Sums of squares for a spin-½ chain of period two with XXX, YYX, XX and Z terms

Each cell n ∈ ℤ has two spins ½, with Pauli matrices (Xₙ, Yₙ, Zₙ) and (X′ₙ, Y′ₙ, Z′ₙ), and

H = Σₙ [XₙX′ₙXₙ₊₁ + 0.5 (YₙY′ₙXₙ₊₁ + Z′ₙ) − X′ₙXₙ₊₁ + 0.25 XₙX′ₙ].

Bound the ground-state energy per cell, e, by writing H as a constant plus squares.

Bounds are rounded outwards (lower ones down, upper ones up), but values after ≈ are rounded to the nearest. Gaps come from the printed numbers.

Term by term, e ≥ −3.25. Anticommuting terms do better, with a term shared among its translates where that helps: (X₁X′₁X₂ + 0.5Z′₁)² = 1.25 and (0.25Y₁Y′₁X₂ − X′₁X₂ + 0.25Y₂Y′₂X₃)² = 1.125, which leaves 0.25X₁X′₁, so e ≥ −√1.25 − 0.25 − √1.125 ≥ −2.429.

A square A†A has a nonnegative mean, and a Pauli string's lies in [−1, 1]. Write ≃ for equality once summed over translates.
A = 4 + Z′₁ + X₂ − 2X′₁X₂ + 2X₁X′₁X₂ + Y₂Y′₂X₃ has A†A = 27 − 8X₁ − 4X′₁ + 8Z′₁ + 8X₂ + 4X₁X′₁ − 16X′₁X₂ + 2Z′₁X₂ + 16X₁X′₁X₂ + 8Y₂Y′₂X₃ + 2Z′₁Y₂Y′₂X₃ ≃ 27 − 4X′₁ + 8Z′₁ + 4X₁X′₁ − 16X′₁X₂ + 2Z′₁X₂ + 16X₁X′₁X₂ + 8Y₁Y′₁X₂ + 2Z′₁Y₂Y′₂X₃.
The summand of H is then ≃ 0.0625 A†A − 1.6875 + 0.25 X′₁ − 0.125 Z′₁X₂ − 0.125 Z′₁Y₂Y′₂X₃, so e ≥ −1.6875 − 0.25 − 0.125 − 0.125 = −2.1875.

A better choice:
B = 1 − 2X₁ − Z₁Z′₁ + 3X₁X′₁X₂ − iX₁Y′₁X₂ has B†B = 16 − 4X₁ + 6Z′₁ − 2Z₁Z′₁ − 12X′₁X₂ + 6X₁X′₁X₂ + 6Y₁Y′₁X₂.
C = 5 + 3X₁X′₁ + iY₂Z′₂ + 2Z₂Z′₂ + 6X₁X′₁X₂ has C†C = 75 + 40X₂ + 30X₁X′₁ + 20Z₂Z′₂ + 60X₁X′₁X₂ ≃ 75 + 40X₁ + 30X₁X′₁ + 20Z₁Z′₁ + 60X₁X′₁X₂.
The summand of H is then ≃ (1/12) B†B + (1/120) C†C − 47/24, so e ≥ −47/24 ≈ −1.9583.

A better choice:
D = 4 + Z′₁ + 3X₂ + 3X₁X′₁ + 4X₁X′₁X₂ has D†D = 51 + 8Z′₁ + 48X₂ + 48X₁X′₁ + 6Z′₁X₂ + 50X₁X′₁X₂ ≃ 51 + 48X₁ + 8Z′₁ + 48X₁X′₁ + 6Z′₁X₂ + 50X₁X′₁X₂.
E = 12 + 3Z′₁ + X₂ − 5X′₁X₂ + 6X₁X′₁X₂ + 2Y₂Y′₂X₃ has E†E = 219 − 60X₁ − 10X′₁ + 72Z′₁ + 24X₂ + 12X₁X′₁ − 120X′₁X₂ + 6Z′₁X₂ + 144X₁X′₁X₂ + 48Y₂Y′₂X₃ + 12Z′₁Y₂Y′₂X₃ ≃ 219 − 36X₁ − 10X′₁ + 72Z′₁ + 12X₁X′₁ − 120X′₁X₂ + 6Z′₁X₂ + 144X₁X′₁X₂ + 48Y₁Y′₁X₂ + 12Z′₁Y₂Y′₂X₃.
F = 12 − iY′₁ + 2Z′₁ − 10X′₁X₂ + 4Y₁Y′₁X₂ + 3Y₂Y′₂X₃ has F†F = 274 − 4X′₁ + 48Z′₁ − 240X′₁X₂ − 20Z′₁X₂ + 96Y₁Y′₁X₂ + 72Y₂Y′₂X₃ + 12Z′₁Y₂Y′₂X₃ ≃ 274 − 4X′₁ + 48Z′₁ − 240X′₁X₂ − 20Z′₁X₂ + 168Y₁Y′₁X₂ + 12Z′₁Y₂Y′₂X₃.
G = 2Y′₁ − 3iZ′₁ + iX₂ + 2iY₂Y′₂X₃ has G†G = 18 + 12X′₁ − 6Z′₁X₂ − 12Z′₁Y₂Y′₂X₃.
The summand of H is then ≃ 0.004 D†D + 0.00556 E†E + 0.00139 F†F + 0.0049 G†G − 1.8907 + 0.00816 X₁ + 0.00236 X′₁ + 0.00096 Z′₁ − 0.00872 X₁X′₁ + 0.0008 X′₁X₂ − 0.00016 Z′₁X₂ − 0.00064 X₁X′₁X₂ − 0.0004 Y₁Y′₁X₂ − 0.0246 Z′₁Y₂Y′₂X₃, so e ≥ −1.9375, after subtracting the sizes of the leftover strings.

Matrix-product states of bond dimension χ give e ≤ −1.86601 (χ = 2) and −1.866160 (χ = 4 to 32). From its unrounded means, the best has ⟨D†D⟩ = 1.7, ⟨E†E⟩ = 1.83, ⟨F†F⟩ = 8.8 and ⟨G†G⟩ = 3.397. With their weights these contribute 0.0068 + 0.0102 + 0.0122 + 0.0166 = 0.0458 to its excess of about 0.0713 over −1.9375, and the leftover strings the rest. The best product state found has −1.820027, which puts the correlation energy at about 0.046133. Gaps to −1.866160 below are fractions of that.

A semidefinite program finds the best squares built from all strings, of limited length, in a window of sites (ordered 1, 1′, 2, …), with leftover terms of H bounded by their size:

most factors | most sites spanned | window | strings | e ≥ | gap | time
1 | 1 | 4 | 13 | −2.847 | 21× | 0.01 s
1 | 1 | 12 | 37 | −2.847 | 21× | 0.03 s
2 | 2 | 4 | 40 | −1.8731 | 15% | 0.04 s
2 | 2 | 10 | 112 | −1.8691 | 6.4% | 0.7 s
2 | 3 | 6 | 100 | −1.86641 | 0.54% | 0.3 s
3 | 3 | 4 | 112 | −1.8675 | 2.9% | 0.2 s
3 | 3 | 6 | 208 | −1.866166 | 0.013% | 4 s
2 | 3 | 10 | 184 | −1.86635 | 0.41% | 5 s

So −1.866166 ≤ e ≤ −1.866160. The lower bound comes from the row (3, 3, 6), by a separate certificate that is not printed. The row (2, 3, 6) falls from −1.86641 to −1.8672 when the squares may not use YₙZ′ₙ anywhere, −1.8672 without XₙX′ₙ, −1.86714 without Xₙ, −1.86707 without X′ₙ, −1.86681 without XₙXₙ₊₁, −1.86677 without YₙY′ₙ, −1.86661 without ZₙZ′ₙ and −1.86645 without X′ₙZₙ₊₁. Other strings, which it uses no more than these, were not tested.

uncertified mean | best row's optimum | trial state
XₙX′ₙXₙ₊₁ | −0.944 | −0.944
YₙY′ₙXₙ₊₁ | −0.181 | −0.181
X′ₙXₙ₊₁ | 0.921 | 0.921
XₙX′ₙ | 0.945 | 0.945
Z′ₙ | −0.294 | −0.294
Xₙ | −0.974 | −0.974
X′ₙ | −0.922 | −0.922
Z′ₙXₙ₊₁ | 0.270 | 0.270
Z′ₙYₙ₊₁Y′ₙ₊₁Xₙ₊₂ | 0.160 | 0.160